A spin-6 Bose gas with collision energies 0, 1, 3, 3, 3, 3, 5: bounds for all particle numbers

N bosons of spin f = 6 share one spatial mode, so each has 13 states. With n_F the number of pairs of total spin F = 0, 2, 4, 6, 8, 10, 12,
H = n₂ + 3 n₄ + 3 n₆ + 3 n₈ + 3 n₁₀ + 5 n₁₂.
Bound the ground-state energy E_N for every N, and the energy per pair e = lim 2E_N/N².

Bounds are rounded outwards (lower ones down, upper ones up), and the certificate's constant and x_F terms down. Gaps and percentages come from the printed numbers, and pair fractions are rounded to sum to 1.

The energy per pair is linear in the fractions x_F of pairs with each F, and any condensate bounds it from above. In one Zeeman state the x_F are squared Clebsch–Gordan coefficients, and the energies are about 5 for |6⟩, 4.043 for |5⟩, 3.820 for |4⟩, 3.719 for |3⟩, 3.666 for |2⟩, 3.346 for |1⟩ and 3.205 for |0⟩. The lowest has x = (1/13, 14/143, 252/2431, 400/3553, 350/2717, 15876/96577, 30492/96577). Among all superpositions of two Zeeman states, the following have the two lowest interior minima. The state √p |3⟩ + √(1 − p) |−3⟩ has at most 3.71919 p² + 3.71919 (1 − p)² + 5.12021 p(1 − p), which is at most 3.1397 at p = 1/2. The state √p |4⟩ + √(1 − p) |−3⟩ has at most (615/161) p² + 3.71919 (1 − p)² + 5.06752 p(1 − p), which is at most 3.1507 at p = 12/25. Varying all 13 amplitudes gives e ≤ 3.0949, with x ≈ (0.0014, 0.1522, 0.0004, 0.1065, 0.3163, 0.2215, 0.2017).

For k = 1, …, 12, the rank-k multipole's square, N + 2 Σ R_k(F) n_F with the 6j symbol R_k(F) = 13{6 6 F; 6 6 k}, isn't negative. So G_k = Σ R_k(F) x_F ≥ −1/(N − 1), which tends to 0. Minimizing over the x_F under such conditions bounds e from below. Start from e ≥ 0 at x₀ = 1, and each time impose the violated one that gains most. Only the closest runners-up are named, and bounds come from the unrounded minima.
1. G₁ = (−42 x₀ − 39 x₂ − 32 x₄ − 21 x₆ − 6 x₈ + 13 x₁₀ + 36 x₁₂)/42 is −1 there. Imposing G₁ ≥ 0 gives e ≥ 2.2909, at x₀ = 13/55 and x₁₀ = 42/55. In its place, G₃ (which was −1.0) would give 2.0625, G₅ (which was −1.0) would give 1.3988 and G₁₁ (which was −1.0) would give 1.0000.
2. G₃ = (−308 x₀ − 184 x₂ + 19 x₄ + 140 x₆ + 58 x₈ − 132 x₁₀ + 121 x₁₂)/308 is −31/55 there. Imposing G₃ ≥ 0 gives e ≥ 3.0082, at x₈ = 275/399, x₁₀ = 134/437 and x₁₂ = 2/483. In its place, G₁₁ (which was −0.24) would give 2.4993, G₉ (which was −0.21) would give 2.4107 and G₂ (which was −0.036) would give 2.3083.
3. G₅ = (−5236 x₀ − 578 x₂ + 2320 x₄ − 903 x₆ − 930 x₈ + 1749 x₁₀ + 484 x₁₂)/5236 is −1/51 there. Imposing G₅ ≥ 0 gives e ≥ 3.0274, at x₆ ≈ 0.068, x₈ ≈ 0.579, x₁₀ ≈ 0.339 and x₁₂ ≈ 0.014. In its place, G₂ (which was −0.44) would give 3.0091.
4. G₂ = (770 x₀ + 609 x₂ + 280 x₄ − 105 x₆ − 370 x₈ − 275 x₁₀ + 484 x₁₂)/770 is −0.400 there. Imposing G₂ ≥ 0 gives e ≥ 3.0937, at x₂ ≈ 0.154, x₆ ≈ 0.102, x₈ ≈ 0.323, x₁₀ ≈ 0.220 and x₁₂ ≈ 0.201. In its place, G₆ (which was −0.028) would give 3.0334.
All 12 now hold. As Σ x_F = 1,
x₂ + 3 x₄ + 3 x₆ + 3 x₈ + 3 x₁₀ + 5 x₁₂ ≥ 3.09369 + 1.3225 G₁ + 1.5472 G₃ + 0.65614 G₅ + 0.16572 G₂ + 0.26643 x₀ + 0.46749 x₄,
so for every N, 3.09369 N(N − 1) − 3.69156 N ≤ 2E_N ≤ 3.0949 N(N − 1). This certificate is rounded. The unrounded one, which isn't printed, proves the stronger 3.0937.

Unrounded, the best condensate has, for k ≤ 8, G₁ ≈ 0, G₂ ≈ 0.0031, G₃ ≈ 0, G₄ ≈ 0.17, G₅ ≈ 0, G₆ ≈ 0.012, G₇ ≈ 0.13, G₈ ≈ 0.040. With its energy rounded up to 3.0949, the excess of 0.00121 over 3.09369 comes from the certificate's terms (multiplier times value in the unrounded state), led by 0.16572·0.00307 for G₂ (42%), 0.26643·0.00144 for x₀ (32%) and 0.46749·0.000370 for x₄ (14%). The other 12% is rounding.

Any q of the bosons have at least the q-particle ground energy, so that energy per pair also bounds e. It can be taken for the plain H, or after subtracting the best multiples of the G_k.
q | levels | e ≥, plain | e ≥, with G_k | gap | time
2 | 7 | 0.0000 | 3.0937 | 0.38% | 1 ms
3 | 25 | 2.0971 | 3.0937 | 0.38% | 0.1 s
4 | 86 | 2.0971 | 3.0937 | 0.38% | 0.4 s
6 | 676 | 2.5181 | 3.0937 | 0.38% | 2 s
Gaps are shares of 310/91 − 3.0949, the gain over the mean pair energy. So 3.0937 ≤ e ≤ 3.0949, with the lower bound from the unrounded certificate. With the energy capped at that upper bound, the linear program proves that the optimal condensate has x₀ ≤ 0.005 and a spin per boson, √(42 G₁), of at most 0.20.

At finite N, the bounds on E_N are:
N | ≥ (same certificate) | ≥ (linear program at this N) | ≤ (diagonalization) | ≤ (condensate)
4 | 11.1 | 12.0 | 12.6 | 18.6
5 | 21.7 | 22.6 | 25.2 | 31.0
6 | 35.3 | 36.1 | 37.8 | 46.5
8 | 71.8 | 72.7 | 75.6 | 86.7
9 | 94.7 | 95.7 | 100.8 | 111.5